Magnetization steps of spins 1/2 on an octagonal prism

All 16 sites have spin s = 1/2. H = Σ J Sᵢ·Sⱼ over 24 bonds:
J = 1 on the path 1–2–…–8, the path 9–10–…–16, 1–8, 1–9, 2–10, 3–11, 4–12, 5–13, 6–14, 7–15, 8–16, 9–16
Bound the lowest energy E(S) of each total spin. With M the total Sᶻ, which M are provably the ground state's in H − hM?

Bounds on E(S) are rounded outwards (lower ones down, upper ones up). Gaps, steps and percentages come from the printed numbers.

The polarized state has E(8) = 24×0.25 = 6. A magnon Σ uᵢS⁻ᵢ lowers this by ε if εuᵢ = Σⱼ J sⱼ(uᵢ − uⱼ). Here Σⱼ J sⱼ is 1.5 on every site, which leads to ε(ε − 1)³(ε − 2)³(ε − 3)(ε² − 2ε + 1/2)²(ε² − 4ε + 7/2)² = 0. The largest ε is 3. Magnons are bosons whose hard cores and SᶻSᶻ repulsion (J > 0) only raise the energy, so E(8 − k) ≥ 6 − 3k, and ε is the saturation field. A mode with this ε has u = 1 on {1,3,5,7,10,12,14,16} and −1 on {2,4,6,8,9,11,13,15}.

For S = 3, split H − 2M into solvable pieces and their symmetry images, whose minima add up to a lower bound. S(A) sums the spins on the sites A, and a ⊗ b → c gives the sizes of two spins and of their sum. M′ is a piece's own M:
  0.5 S₁·S₂ − 0.5M′ is least at 1/2 ⊗ 1/2 → 0: 0.5×(−0.75) − 0.5×0 = −0.375 [16 images]
  0.5 S(1,10)·S(2,9) − 0.5M′ is least at 1 ⊗ 1 → 0: 0.5×(−2) − 0.5×0 = −1 [8 images]
Bonds in several pieces get their full J: 2×0.5 = 1 on 1–2, 1–9 (and bonds equivalent by symmetry). The pieces' fields total 4×0.5 = 2 on every site. The sum is −16×0.375 − 8×1 = −14, so at M = S, E(S) ≥ −14 + 2S.

A moment bound minimizes ⟨H⟩ requiring only ⟨O†O⟩ ≥ 0 for spin polynomials O of a given degree (at degree 3, scalars and vectors on connected sites), and that S² acts as S(S+1) in the moments used. From degree 2 it also uses two facts about a sector's lowest state: ⟨[H, Sᵢ·Sⱼ×Sₖ]⟩ = 0, and ⟨[O, [H, O]]⟩ ≥ 0 for O = Σ c Sᵢ·Sⱼ. At S = 3 the sizes are 9 (<0.1 s), 230 (0.5 s) and 614 (1 s) moments. Certified bounds on E(S), with the pieces retuned for each S:
S | multiplets | magnons ≥ | pieces ≥ | degree 1 ≥ | degree 2 ≥ | degree 3 ≥ | trial ≤
7 | 15 | 3.000 | 3.000 | −7.501 | 2.999 | 2.999 | 3.000
6 | 104 | 0.000 | 0.000 | −10.126 | 0.071 | 0.123 | 0.159
5 | 440 | −3.000 | −3.000 | −12.376 | −2.564 | −2.464 | −2.391
4 | 1260 | −6.000 | −6.000 | −14.251 | −4.826 | −4.676 | −4.580
3 | 2548 | −9.000 | −8.000 | −15.751 | −6.631 | −6.497 | −6.381
2 | 3640 | −12.000 | −10.000 | −16.876 | −8.003 | −7.899 | −7.775
1 | 3432 | −15.000 | −10.000 | −17.626 | −8.918 | −8.843 | −8.725
0 | 1430 | −18.000 | −10.000 | −18.001 | −9.341 | −9.297 | −9.283

Relative to the spectrum's width, about 6 + 9.283 = 15.283, the worst gaps to the trial energies are 57% for magnons (at S = 0), 15% for pieces (at S = 2), 69% for degree 1 (at S = 7), 1.6% for degree 2 (at S = 3) and 0.81% for degree 3 (at S = 2).

M = S is lowest wherever its trial energy − hS is below the lower bound − hS′ of every other spin S′. That proves these steps below saturation:
  M = 0 between h = 0 and −8.843 + 9.283 = 0.44
  M = 1 between h = −8.725 + 9.297 = 0.572 and −7.899 + 8.725 = 0.826
  M = 2 between h = −7.775 + 8.843 = 1.068 and −6.497 + 7.775 = 1.278
  M = 3 between h = −6.381 + 7.899 = 1.518 and −4.676 + 6.381 = 1.705
  M = 4 between h = −4.58 + 6.497 = 1.917 and −2.464 + 4.58 = 2.116
  M = 5 between h = −2.391 + 4.676 = 2.285 and 0.123 + 2.391 = 2.514
  M = 6 between h = 0.159 + 2.464 = 2.623 and 3 − 0.159 = 2.841
  M = 7 between h = 3 − 0.123 = 2.877 and 6 − 3 = 3
The widest of these, at M = 0, spans 15% of the saturation field. The graph is bipartite, so Lieb–Mattis gives S = 0 at h = 0 without any numerics.